Vibrational levels v = 0 to 4 of ¹¹³In⁸¹Br

The ¹Σ⁺ state of ¹¹³In⁸¹Br, not rotating, is modelled in cm⁻¹ on the whole line by

H = −0.6044 d²/dx² + V, V = 20280y² + 300y³ + 2200y⁴ − 400y⁵, y = 1 − e⁻ˣ < 1.

Here x = 1.3(r − 2.564) for a bond length r in Å, and the reduced mass 47.135 u gives the kinetic coefficient K = 0.6044. V was fitted to CCSD(T)/def2-TZVPP energies from 2.37 to 2.92 Å (rms error 0.8 cm⁻¹ about its unrounded minimum) and made to keep a single well outside that range; the rounded numbers define H.

Enclose the eigenvalues E₀ < … < E₄. Could a single Morse curve have these 5 levels? All claims are about this model, not about experiment.

Bounds, including derived ones and any figure marked "at least", are rounded outwards (lower ones down, upper ones up). Unless stated otherwise, widths and differences come from the printed numbers.

A lower bound on E₄ from a trial function needs one on E₅ first. The Morse curve M = 20400(y + 0.0002)² − 2 lies under V, since V − M ≈ 1.999 − 8.16y − 120y² + 300y³ + 2200y⁴ − 400y⁵ is never negative for y ≤ 1 (Sturm's theorem). Its levels, 222.1233(v + ½) − 0.6044(v + ½)² − 2, are lower bounds by the min–max principle: E₀ ≥ 108.9, E₁ ≥ 329.8, E₂ ≥ 549.5, E₃ ≥ 768.0, E₄ ≥ 985.3 and E₅ ≥ 1201.3.

As trial functions take φ_v = exp(−(183.2 − v)x − 183.66e⁻ˣ) L_v^(366.4 − 2v)(367.32e⁻ˣ), with L a Laguerre polynomial. They are the eigenfunctions of a Morse curve close to 20387(y + 0.000218)², and their mean energies ε and variances σ² are rational. Kato's inequalities, ε − σ²/(β − ε) ≤ E_v ≤ ε + σ²/(ε − α) for E_(v−1) ≤ α < ε < β ≤ E_(v+1), pass each level's best bound so far to its neighbour. Going down, the first step is 986.413904 − 0.96074/(1201.3 − 986.413904) for E₄. Going up from E₀ ≤ 110.61327, the first step is 331.050189 + 0.40130/220.436919 for E₁.

v | ε | σ² | lower | upper
0 | 110.613270 | 0.2104 | 110.61231 | 110.61327
1 | 331.050189 | 0.40130 | 331.04836 | 331.05201
2 | 550.497364 | 0.43382 | 550.49537 | 550.49935
3 | 768.952646 | 0.48524 | 768.95041 | 768.95487
4 | 986.413904 | 0.96074 | 986.40943 | 986.41833

Lehmann's method uses all functions at once: if (H − λ)(H − 1201.3) is negative on a j-dimensional space, at least j levels lie between λ and 1201.3, and as at most 5 lie below that, E_(5−j) > λ. Take exp(−(179.2 + k)x − 183.66e⁻ˣ) for k = 0, …, N − 1, which span φ₀ to φ₄ at N = 5. With Ritz values from above, the widths, in parts per million of the fundamental (220.4 cm⁻¹), are as follows. The first row is the table above, and the others are taken before rounding. Only the first row's time includes optimizing the exponents.

functions | E₀ | E₁ | E₂ | E₃ | E₄ | time
one each | 4.4 | 17 | 18 | 20 | 40 | 500 ms
N = 5 | 0.0036 | 0.060 | 1.3 | 3.7 | 18 | 7 ms
N = 9 | <0.001 | <0.001 | <0.001 | <0.001 | 0.17 | 9 ms
N = 13 | <0.001 | <0.001 | <0.001 | <0.001 | <0.001 | 10 ms

Combining the same 5 functions divides the width by 1200 for E₀, and by 2.2 for E₄. For v = 2, ε is provably below E_v (by 0.00016), so the mean alone would have been a false upper bound. The best of these enclosures for ¹¹³In⁸¹Br, rounded outwards, are:

v | E_v | E_v − 2E_(v−1) + E_(v−2)
0 | [110.61251, 110.61252] | –
1 | [331.04995, 331.04996] | –
2 | [550.49752, 550.49753] | [−0.98989, −0.98985]
3 | [768.95252, 768.95253] | [−0.99259, −0.99255]
4 | [986.41232, 986.41233] | [−0.99522, −0.99518]

A Morse spectrum has equal second differences, so these levels are not one. Extrapolating it from the lowest three gives 6E₂ − 8E₁ + 3E₀ for v = 4. That lies in [986.42297, 986.42314], and is too high by at least 0.010 cm⁻¹.

Gaps and ratios use the printed bounds unless stated. Intermediate decimals and uncertified values are each rounded from full precision.